Sobolev-type inequalities for a Coulomb-plus-quartic potential on the half-line

(a) A particle on the half-line x > 0, with ψ(0) = 0, has H = −d²/dx² + V with V = x⁴ − 6/x (ħ²/2m = 1). E₀ is its lowest energy. Bound E₀ from below by integrals over the classically allowed region.
(b) As in (a), with V = 2x⁴ − 6/x.
(c) As in (a), with V = 9x⁴ − 6/x.

Bounds are rounded outwards (lower ones down, upper ones up), and integrals are rounded up. Gaps and percentages come from the rounded numbers as printed.

(a) Writing ψ = xf(x) makes f a radial function in 3 dimensions, with ∇²f = f″ + 2f′/x and weight x².

On the line, a well −v binds with energy at most κ², where κ^(2p − 1) = Cₚ∫vᵖ, C₁ = 1/2, C₂ = 3/16 and C₃ = 5/36 (Keller's sharp form of Sobolev's inequality). In the variable ln x, H ≥ μ says that the well x²(μ − V) binds with κ ≤ 1/2. V increases, so for μ = V(R) it is enough that Cₚ∫x^(2p − 1)(μ − V)ᵖ dx over (0, R) is at most (1/2)^(2p − 1).

With x = Rs, μ − V = a(1 − s⁴) + b(1/s − 1), where a = R⁴ and b = 6/R. Let Iₚ = ∫x^(2p − 1)(μ − V)ᵖ over (0, R).

I₁ = R²(a/3 + b/2) = R⁶/3 + 3R. At R = 0.33, with each term rounded up, that is at most 0.0005 + 0.99 = 0.9905, within the allowed 1, so E₀ ≥ 0.33⁴ − 6/0.33 > −18.17.

I₂ = R⁴(a²/12 + 11ab/84 + b²/12) = R¹²/12 + 11R⁷/14 + 3R². At R = 0.46, with each term rounded up, that is at most 0.0001 + 0.0035 + 0.6348 = 0.6384, within the allowed 2/3, so E₀ ≥ 0.46⁴ − 6/0.46 > −13.00.

I₃ = R⁶(8a³/315 + 68a²b/1365 + ab²/24 + b³/60) = 8R¹⁸/315 + 136R¹³/455 + 3R⁸/2 + 18R³/5. At R = 0.39, with each term rounded up, that is at most 0.0001 + 0.0001 + 0.0009 + 0.2136 = 0.2147, within the allowed 9/40, so E₀ ≥ 0.39⁴ − 6/0.39 > −15.37.

Upper bound. The mean energy of any trial state is at least E₀. The state f = e^(−ax) has ⟨xⁿ⁺¹⟩/⟨xⁿ⟩ = (n + 3)/(2a), and kinetic energy a². So ⟨H⟩ = a² + 45/(2a⁴) − 6a, which has a minimum near a = 3.15, and a = 3 gives E₀ ≤ 9 + 5/18 − 18 = −157/18 < −8.72.

So −13.00 ≤ E₀ ≤ −8.72, a gap of 44% of the kinetic energy (9.71). Numerically (uncertified) E₀ ≈ −8.782. On the same scale the lower bounds −18.17, −13.00 and −15.37 miss it by 97%, 43% and 68%, and the upper by 0.64%.

(b) With x = Rs, μ − V = a(1 − s⁴) + b(1/s − 1), where a = 2R⁴ and b = 6/R.

I₁ = R²(a/3 + b/2) = 2R⁶/3 + 3R. At R = 0.33, with each term rounded up, that is at most 0.0009 + 0.99 = 0.9909, within the allowed 1, so E₀ ≥ 2·0.33⁴ − 6/0.33 > −18.16.

I₂ = R⁴(a²/12 + 11ab/84 + b²/12) = R¹²/3 + 11R⁷/7 + 3R². At R = 0.45, with each term rounded up, that is at most 0.0001 + 0.0059 + 0.6075 = 0.6135, within the allowed 2/3, so E₀ ≥ 2·0.45⁴ − 6/0.45 > −13.26.

I₃ = R⁶(8a³/315 + 68a²b/1365 + ab²/24 + b³/60) = 64R¹⁸/315 + 544R¹³/455 + 3R⁸ + 18R³/5. At R = 0.39, with each term rounded up, that is at most 0.0001 + 0.0001 + 0.0017 + 0.2136 = 0.2155, within the allowed 9/40, so E₀ ≥ 2·0.39⁴ − 6/0.39 > −15.34.

Upper bound. The state f = e^(−ax) has ⟨xⁿ⁺¹⟩/⟨xⁿ⟩ = (n + 3)/(2a), and kinetic energy a². So ⟨H⟩ = a² + 45/a⁴ − 6a, which has a minimum near a = 3.25, and a = 10/3 gives E₀ ≤ 100/9 + 729/2000 − 20 < −8.52.

So −13.26 ≤ E₀ ≤ −8.52, a gap of 46% of the kinetic energy (10.2). Numerically (uncertified) E₀ ≈ −8.614. On the same scale the lower bounds −18.16, −13.26 and −15.34 miss it by 94%, 46% and 66%, and the upper by 0.92%.

(c) With x = Rs, μ − V = a(1 − s⁴) + b(1/s − 1), where a = 9R⁴ and b = 6/R.

I₁ = R²(a/3 + b/2) = 3R⁶ + 3R. At R = 0.33, with each term rounded up, that is at most 0.0039 + 0.99 = 0.9939, within the allowed 1, so E₀ ≥ 9·0.33⁴ − 6/0.33 > −18.08.

I₂ = R⁴(a²/12 + 11ab/84 + b²/12) = 27R¹²/4 + 99R⁷/14 + 3R². At R = 0.45, with each term rounded up, that is at most 0.0005 + 0.0265 + 0.6075 = 0.6345, within the allowed 2/3, so E₀ ≥ 9·0.45⁴ − 6/0.45 > −12.97.

I₃ = R⁶(8a³/315 + 68a²b/1365 + ab²/24 + b³/60) = 648R¹⁸/35 + 11016R¹³/455 + 27R⁸/2 + 18R³/5. At R = 0.39, with each term rounded up, that is at most 0.0001 + 0.0002 + 0.0073 + 0.2136 = 0.2212, within the allowed 9/40, so E₀ ≥ 9·0.39⁴ − 6/0.39 > −15.18.

Upper bound. The state f = e^(−ax) has ⟨xⁿ⁺¹⟩/⟨xⁿ⟩ = (n + 3)/(2a), and kinetic energy a². So ⟨H⟩ = a² + 405/(2a⁴) − 6a, which has a minimum near a = 3.64, and a = 7/2 gives E₀ ≤ 49/4 + 3240/2401 − 21 = −71075/9604 < −7.40.

A more flexible state does better. Take f = (1 + 5x/2)φ with φ = e^(−5x), so that f′/φ = −25x/2 − 5/2. Averaging over the normalized φ², ⟨xⁿ⁺¹⟩/⟨xⁿ⟩ = (n + 3)/10, so ⟨1/x⟩ = 5, ⟨x⟩ = 3/10, ⟨x²⟩ = 3/25, ⟨x⁴⟩ = 9/250, ⟨x⁵⟩ = 63/2500 and ⟨x⁶⟩ = 63/3125. Then
  norm = ⟨25x²/4 + 5x + 1⟩ = 3/4 + 3/2 + 1 = 13/4
  kinetic = ⟨625x²/4 + 125x/2 + 25/4⟩ = 75/4 + 75/4 + 25/4 = 175/4
  potential = ⟨225x⁶/4 + 45x⁵ + 9x⁴ − 75x/2 − 30 − 6/x⟩ = 567/500 + 567/500 + 81/250 − 45/4 − 30 − 30 = −34329/500
and E₀ ≤ (175/4 − 34329/500)/(13/4) = −958/125 < −7.66.

So −12.97 ≤ E₀ ≤ −7.66, a gap of 45% of the kinetic energy (11.9). Numerically (uncertified) E₀ ≈ −7.812. On the same scale the lower bounds −18.08, −12.97 and −15.18 miss it by 86%, 43% and 62%, and the upper bounds −7.40 and −7.66 by 3.5% and 1.3%.